Density-matrix conditions for the cation of oxazole in the extended Hubbard model

The neutral parent is C₃H₃NO, with the SMILES c1cocn1. Its five heavy atoms, numbered in that order, have one π orbital each, and the five bonds are 1–2–3–4–5 and 1–5. The Hamiltonian is H = −t Σ hᵢⱼ + Σ εᵢnᵢ + U Σ nᵢ↑nᵢ↓ + V Σ (nᵢ − zᵢ)(nⱼ − zⱼ), where hᵢⱼ = Σσ (c†ᵢσ cⱼσ + h.c.) hops along a bond. Here t = 1, U = 4 and V = 1.5 on the bonds, so energies are in units of t. The site energy εᵢ is −4 on oxygen 3, −0.5 on nitrogen 5, and 0 elsewhere. The core charge zᵢ is 2 on atom 3, and 1 elsewhere.

We bound E₀, the lowest energy of this finite lattice model with five π electrons and any spin, by minimizing ⟨H⟩ under conditions that every two-electron density matrix obeys. The dual solutions are verified in interval arithmetic.

Bounds are rounded outwards (lower ones down, upper ones up, after a tiny safety margin that can shift even round values). Gaps, gains and their percentages come from the printed numbers, and those marked ≤ are rounded up.

The Hückel levels are −4.480, −1.678, −0.678, 0.869 and 1.466, so five free electrons leave an open shell, with one in the orbital at −0.678. The best determinant found gives E₀ ≤ −8.419 and a numerical eigenvector of spin 1/2 over 100 determinants gives E₀ ≤ −8.781, a correlation energy of 0.362.

Averaged over spin rotations, the one- and two-electron density matrices have 190 distinct entries, which fix ⟨H⟩ and are tied by ⟨Σnᵢ⟩ = 5 and ⟨c†c(Σnᵢ − 5)⟩ = 0. Condition D asks for ⟨A†A⟩ ≥ 0 for every combination A of products cc, which gives blocks of 15 singlet and 10 triplet pairs. Alone, it lets all 10 electron pairs take the ground state of two electrons with the one-body terms divided by 4, after the products of charges are expanded. That energy is at least −3.0075 for a singlet and −2.9622 for a triplet, so E₀ ≥ 10.5 + 10×(−3.0075) = −19.5750. This puts 2.98 electrons in one orbital.

Q does the same for c†c†, and G for c†c less a constant, with 25 charge and 25 spin operators. T1 and T2 ask for ⟨A†A + AA†⟩ ≥ 0 with A made of ccc or of c†cc, in which three-electron terms cancel; T2 has 125 spin-½ and 50 spin-3/2 operators.

conditions | largest block | seconds | E₀ ≥ | gap/correlation energy
DQ | 15 | 0.09 | −12.001 | 890%
DG | 25 | 0.2 | −9.061 | 77%
DQG | 25 | 0.2 | −8.966 | 51%
DQG + T1 | 40 | 0.3 | −8.837 | 15%
DQG + T2 terms within a bond | 35 | 0.2 | −8.966 | 51%
DQG + T2 terms on any two atoms | 65 | 0.3 | −8.939 | 44%
DQG + T1 + T2 | 125 | 1.4 | −8.822 | 11%
DQG at Sᶻ = ½, without the spin average | 49 | 1.1 | −8.866 | 23%

The optima found violate the missing conditions by these lowest eigenvalues, for A with a unit vector of coefficients over distinct products of spin orbitals.

optimum | Q (singlet, triplet) | G (charge, spin) | T1 (spin ½, 3/2) | T2 (spin ½, 3/2)
D | −1.4, −1.4 | −3.4, −4.5 | −1.5, −1.5 | −4.5, −4.5
DQ | imposed | −1.1, −0.45 | −0.50, −0.24 | −1.1, −0.99
DG | −0.10, −0.0064 | imposed | −0.12, −0.019 | −0.11, −0.032
DQG | imposed | imposed | −0.029, −0.015 | −0.033, −0.027
DQG + T1 | imposed | imposed | imposed | −0.0063, −0.0051

A most violated T2 operator at the DQG optimum has 0.5%, 53.9% and 45.6% of its weight on one, two and three atoms. Of the 0.144 that T1 and T2 gain together, T1 alone brings 90% and T2 within bonds 0%. Taking one block out of DQG lowers its unrounded bound by 3.035 for G's charge block, 0.093 for Q's singlets, 0.091 for G's spin block, 0.081 for D's singlets, 0.024 for D's triplets and 0.005 for Q's triplets. Some of the uncertified optimal moments compare with the trial state's as follows.

moment | DQ | DQG | all five | trial state
⟨n₁⟩ | 1.000 | 0.817 | 0.806 | 0.802
⟨n₂⟩ | 1.000 | 0.823 | 0.818 | 0.798
⟨n₃⟩ | 1.000 | 1.569 | 1.571 | 1.595
⟨n₄⟩ | 1.000 | 0.778 | 0.774 | 0.755
⟨n₅⟩ | 1.000 | 1.013 | 1.032 | 1.049
⟨n₁↑n₁↓⟩ | 0.000 | 0.075 | 0.088 | 0.094
⟨n₂↑n₂↓⟩ | 0.000 | 0.055 | 0.066 | 0.059
⟨n₃↑n₃↓⟩ | 0.000 | 0.579 | 0.587 | 0.614
⟨n₄↑n₄↓⟩ | 0.000 | 0.049 | 0.063 | 0.058
⟨n₅↑n₅↓⟩ | 0.000 | 0.163 | 0.190 | 0.206
⟨h₁₂⟩ | 0.000 | 0.870 | 0.840 | 0.809
⟨h₁₅⟩ | 0.000 | 1.263 | 1.328 | 1.391
⟨h₂₃⟩ | 0.000 | 0.978 | 1.000 | 1.014
⟨h₃₄⟩ | 0.000 | 0.926 | 0.921 | 0.914
⟨h₄₅⟩ | 0.000 | 1.030 | 1.057 | 1.055
⟨S₁·S₂⟩ | 0.000 | −0.132 | −0.086 | −0.057
⟨S₁·S₅⟩ | 0.000 | −0.316 | −0.298 | −0.308
⟨S₂·S₃⟩ | 0.000 | −0.167 | −0.158 | −0.153
⟨S₃·S₄⟩ | 0.000 | −0.149 | −0.128 | −0.116
natural occupation 2 | 1.000 | 1.821 | 1.856 | 1.911
natural occupation 3 | 1.000 | 1.061 | 1.045 | 1.003
natural occupation 4 | 1.000 | 0.092 | 0.077 | 0.069

As the electron number N varies, the first three rungs give these lower bounds.

N | best determinant | trial spin | E₀ ≤ | DQ | DG | DQG | last gap/correlation energy
4 | −7.900 | 1 | −8.133 | −10.160 | −8.327 | −8.301 | 72%
5 | −8.419 | 1/2 | −8.781 | −12.001 | −9.061 | −8.966 | 51%
6 | −7.447 | 0 | −7.994 | −9.649 | −8.120 | −8.035 | 7.5%
7 | −3.996 | 1/2 | −4.265 | −4.827 | −4.667 | −4.348 | 31%
8 | 0.98277 | 0 | 0.84883 | 0.84881 | 0.424 | 0.84882 | ≤0.01%